An electron in a fourfold-symmetric island with 13 facets

In nm, the crystal is cut out by z ≥ 0, x + z ≤ 4, x + y + z ≤ 5 and 2x + z ≤ 7, with their images under x → −x, y → −y and x ↔ y. Bound the lowest eigenvalue λ of the continuum −∇² with hard walls, and the confinement energy 38.1λ/m meV for an effective mass of m = 0.067 electron masses.

Bounds are rounded outwards (lower ones down, upper ones up). Gaps, percentages and energies in meV come from the printed bounds.

facet | copies | corners | area | distance from (0, 0, 2) | copies×area/distance
z = 0 | 1 | (−7/2, −3/2, 0), (−3/2, −7/2, 0), (3/2, −7/2, 0), (7/2, −3/2, 0), (7/2, 3/2, 0), (3/2, 7/2, 0), (−3/2, 7/2, 0), (−7/2, 3/2, 0) | 41 | 2 | 41/2
x + z = 4 | 4 | (3, −1, 1), (3, 1, 1), (1, 1, 3), (0, 0, 4), (1, −1, 3) | 5√2 | √2 | 20
x + y + z = 5 | 4 | (7/2, 3/2, 0), (3/2, 7/2, 0), (1, 3, 1), (1, 1, 3), (3, 1, 1) | 4√3 | √3 | 16
2x + z = 7 | 4 | (7/2, −3/2, 0), (7/2, 3/2, 0), (3, 1, 1), (3, −1, 1) | 5√5/4 | √5 | 5

The volume is 82/3 + 40/3 + 16 + 25/3 = 65, and a ball of that volume has a lower level (Faber–Krahn), so λ ≥ 1.586. A trial state that is constant on scaled copies of the surface gives λ ≤ π²Σ(area/distance)/(3×volume) ≈ π²×61.500/(3×65.000), at most 3.113.

The section at height z has the area S = 41 − 14z + z² for 0 ≤ z ≤ 1, 46 − 20z + 2z² for 1 ≤ z ≤ 3 and 64 − 32z + 4z² for 3 ≤ z ≤ 4. By Faber–Krahn in the plane it costs at least V = (2.4048255…)²π/S, so the lowest level of −f″ + Vf is a lower bound. With each slab's least V, integrate −f″ + Vf = 1.84f downwards from f(4) = 0:

down to z | largest S | V ≥ | −f′/f
3.75 | 0.2500 | 72.6 | 8.67
3.5 | 1.000 | 18.1 | 4.44
3.25 | 2.250 | 8.07 | 2.93
3 | 4.000 | 4.54 | 2.11
2.75 | 6.125 | 2.96 | 1.57
2.5 | 8.500 | 2.13 | 1.18
2.25 | 11.13 | 1.63 | 0.871
2 | 14.00 | 1.29 | 0.600
1.75 | 17.13 | 1.06 | 0.348
1.5 | 20.50 | 0.886 | 0.096
1.25 | 24.125 | 0.753 | −0.177
1 | 28.00 | 0.648 | −0.506
0.75 | 31.06 | 0.584 | −0.952
0.5 | 34.25 | 0.530 | −1.71
0.25 | 37.56 | 0.483 | −3.66
0 | 41.00 | 0.443 | −71

With no node, λ ≥ 1.84. Among states even under x → −x and y → −y, Liu's Crouzeix–Raviart bound (11252 faces) puts the first two levels above 1.99 and 4. Given the second, Lehmann–Goerisch turns each Ritz upper bound into a lower one, here with polynomials on 97 tetrahedra:

degree | functions | lower | upper | gap/upper | time
2 | 117 | 2.12 | 2.28 | 7.0% | 20 ms
3 | 406 | 2.2017 | 2.2082 | 0.29% | 40 ms
4 | 978 | 2.20493 | 2.20551 | 0.026% | 0.1 s
6 | 3359 | 2.205239 | 2.205325 | 0.0039% | 0.8 s

With 2.205239 ≤ λ ≤ 2.205325, the energy is 1254.02 to 1254.08 meV, of which Faber–Krahn proves 72% and the slices 83%. The lowest level that is odd under x → −x lies in [3.7510, 3.7541], by the same method, so it is 878.9 to 880.8 meV higher.